Bose–Hubbard model on the pyrochlore lattice at fixed chemical potential: moment bootstrap

Each site of the infinite pyrochlore lattice (corner-sharing tetrahedra) holds any number of bosons, n = b†b. A site has 6 neighbours.
H = −Σ_⟨ij⟩ (b_i†b_j + h.c.) + 10 Σ n_i(n_i − 1) − 27 Σ n_i.
Bound e, the lowest energy per site over all particle numbers.

Bounds and proved ranges are rounded outwards (lower ends down, upper ends up). Gaps come from the rounded bounds.

For a first lower bound, dropping (b_i − b_j)†(b_i − b_j) ≥ 0 from every bond leaves 10n(n − 1) − 33n on each site. For n = 0, 1, 2, … this convex function starts 0, −33, −46, −39, −12, so e ≥ −46.

Trial states give the upper bounds −38.02 from a mean-field product with ⟨n⟩ = 2.03 and |⟨b⟩| = 1.20; −38.14 from a product of clusters of 4 sites.

The bootstrap works with the moments of a large periodic lattice's ground state, which stays a ground state when averaged over the space group, complex conjugation and the global phase. Let 1 be a neighbour of site 0, and average over the choices. Then
e = −27⟨n⟩ + 10⟨b†²b²⟩ − 6⟨b₀†b₁⟩.
Minimizing this under constraints that the ground state obeys gives a lower bound. For any operators O, the matrix ⟨O†O′⟩ is positive (positivity), and ⟨[H, O]⟩ = 0 (stationarity). As no O can lower the energy, the matrix G(O, O′) = ½⟨O†[H, O′] + O′†[H, O]⟩ is positive too (stability). For example,
G(b, b) = 27⟨n⟩ − 20⟨b†²b²⟩ + 6⟨b₀†b₁⟩
G(b†, b†) = −27 + 13⟨n⟩ + 20⟨b†²b²⟩ − 6⟨b₀†b₁⟩
G(n, n) = 6⟨b₀†b₁⟩
G(b², b²) = 34⟨b†²b²⟩ − 40⟨b†³b³⟩ + 12⟨b₀†²b₀b₁⟩
G(b†b², b†b²) = 7⟨b†²b²⟩ − 33⟨b†³b³⟩ − 20⟨b†⁴b⁴⟩ + 12⟨b₀†²b₀b₁⟩ + 6⟨b₀†³b₀²b₁⟩
G(b†², b†²) = −68 + 104⟨n⟩ + 206⟨b†²b²⟩ + 40⟨b†³b³⟩ − 24⟨b₀†b₁⟩ − 12⟨b₀†²b₀b₁⟩
G(b, b†b²) = 7⟨b†²b²⟩ − 20⟨b†³b³⟩ + 6⟨b₀†²b₀b₁⟩

The first rung is positivity for the operators 1, b₀², b₀³, and b, b† and n on site 0 and its 6 neighbours. Later rungs add stationarity and stability, which grow with the moments in use, and these groups of operators with their adjoints (not counting any that the first rung has):
hops (12 operators): b_i†b_j, n_j on bonds at site 0
far (36 operators): b within two steps
cubics (62 operators): b_i, n_i b_i, n_i b_j, b_i†b_j² on the hops' bonds
pairs (25 operators): b_i², b_i b_j there
quartics (37 operators): b_i†²b_i², b_i†²b_i b_j, n_i n_j there
integers: ⟨O†(n₀ − m)(n₀ − m − 1)O′⟩ is positive, for m = 0…3 and O of degree 2 or less
Each dual certificate is checked in interval arithmetic. Its residual is controlled by a priori bounds ⟨b†ᵏbᵏ⟩ ≤ 2.7, 4.4, 5.4, 4.5, … for k = 1, 2, …, which follow from G(bᵏ, bᵏ) ≥ 0.

Each row keeps the earlier constraints. Where there was a choice, the first column shows the gap that each candidate would leave, and the best was taken. Gaps to −38.14 are relative to the size of the best trial state's hopping energy, which is 8.64.
gap if added | added | moments | largest matrix | e ≥ | gap | seconds (other candidates excluded)
– | first rung | 9 | 8 | −46.23 | 94% | 0.03
– | stationarity and stability | 16 | 8 | −46.23 | 94% | 0.02
hops 18%, far 94%, cubics 30%, pairs 94%, quartics 48%, integers 91% | hops | 68 | 20 | −39.66 | 18% | 0.04
far 18%, cubics 14%, pairs 14%, quartics 10%, integers 18% | quartics | 179 | 57 | −39.03 | 10% | 0.2
far 10%, cubics 9.0%, pairs 10%, integers 10% | cubics | 452 | 57 | −38.92 | 9.0% | 1
far 7.1%, pairs 9.0%, integers 8.9% | far | 706 | 57 | −38.75 | 7.1% | 3
pairs 7.1%, integers 7.1% | integers | 706 | 57 | −38.75 | 7.1% | 3
– | pairs | 706 | 57 | −38.74 | 6.9% | 3
The last rung has 68 stationarity equations. Its gap is 16% without stability, 14%* without quartics, 10% without hops, 10% without cubics, 8.8% without far, 7.3% without stationarity, 7.1% without integers and 7.1% without pairs. An asterisk means that the solver stalled short of the optimum, and the entry is the best that was certified with those constraints or some of them.

Some optimal moments of the first and last rungs follow. They are uncertified, and quantities at an optimum use their unrounded values. Extremizing a moment on the last rung, with the energy held below the best trial state's, proves a range for it. A dash marks a first-rung moment that isn't in e.
moment | first rung | last rung | proved range
⟨n⟩ | 2.15 | 2.04 | 1.91 to 2.15
⟨b†²b²⟩ | 2.47 | 2.50 | 2.10 to 2.88
⟨b₀†b₁⟩ | 2.15 | 1.46 | 1.18 to 1.61
⟨n₀n₁⟩ | – | 4.09 | 3.59 to 4.56
⟨b†³b³⟩ | – | 1.35 | 0.84 to 1.83
At the last optimum, G(b, b†b²)² ≤ G(b, b) G(b†b², b†b²) reads 4.83² ≤ 13.7 × 6.24. The bounds leave open whether the density is exactly 2. In all, −38.74 ≤ e ≤ −38.14. Fitted to the last rung's moments, the operator A ≈ b₀ + 3.09n₀b₀ − 0.96 Σ_j b_j + 0.29n₀ Σ_j b_j − 0.38 Σ_j n_j b_j has ⟨A†A⟩ = 0.099 before rounding, against 2.0 for its first term alone, so its square is a nearly tight constraint.

With stationarity, stability, hops, quartics and cubics added, at other chemical potentials:
coefficient of Σ n | e ≥ | trial state's e | ⟨n⟩
−17 | −21.09 | −20.40 | 1.31 to 1.70
−22 | −29.39 | −28.61 | 1.58 to 1.95
−32 | −49.73 | −48.92 | 2.11 to 2.45
−37 | −61.81 | −60.96 | 2.37 to 2.70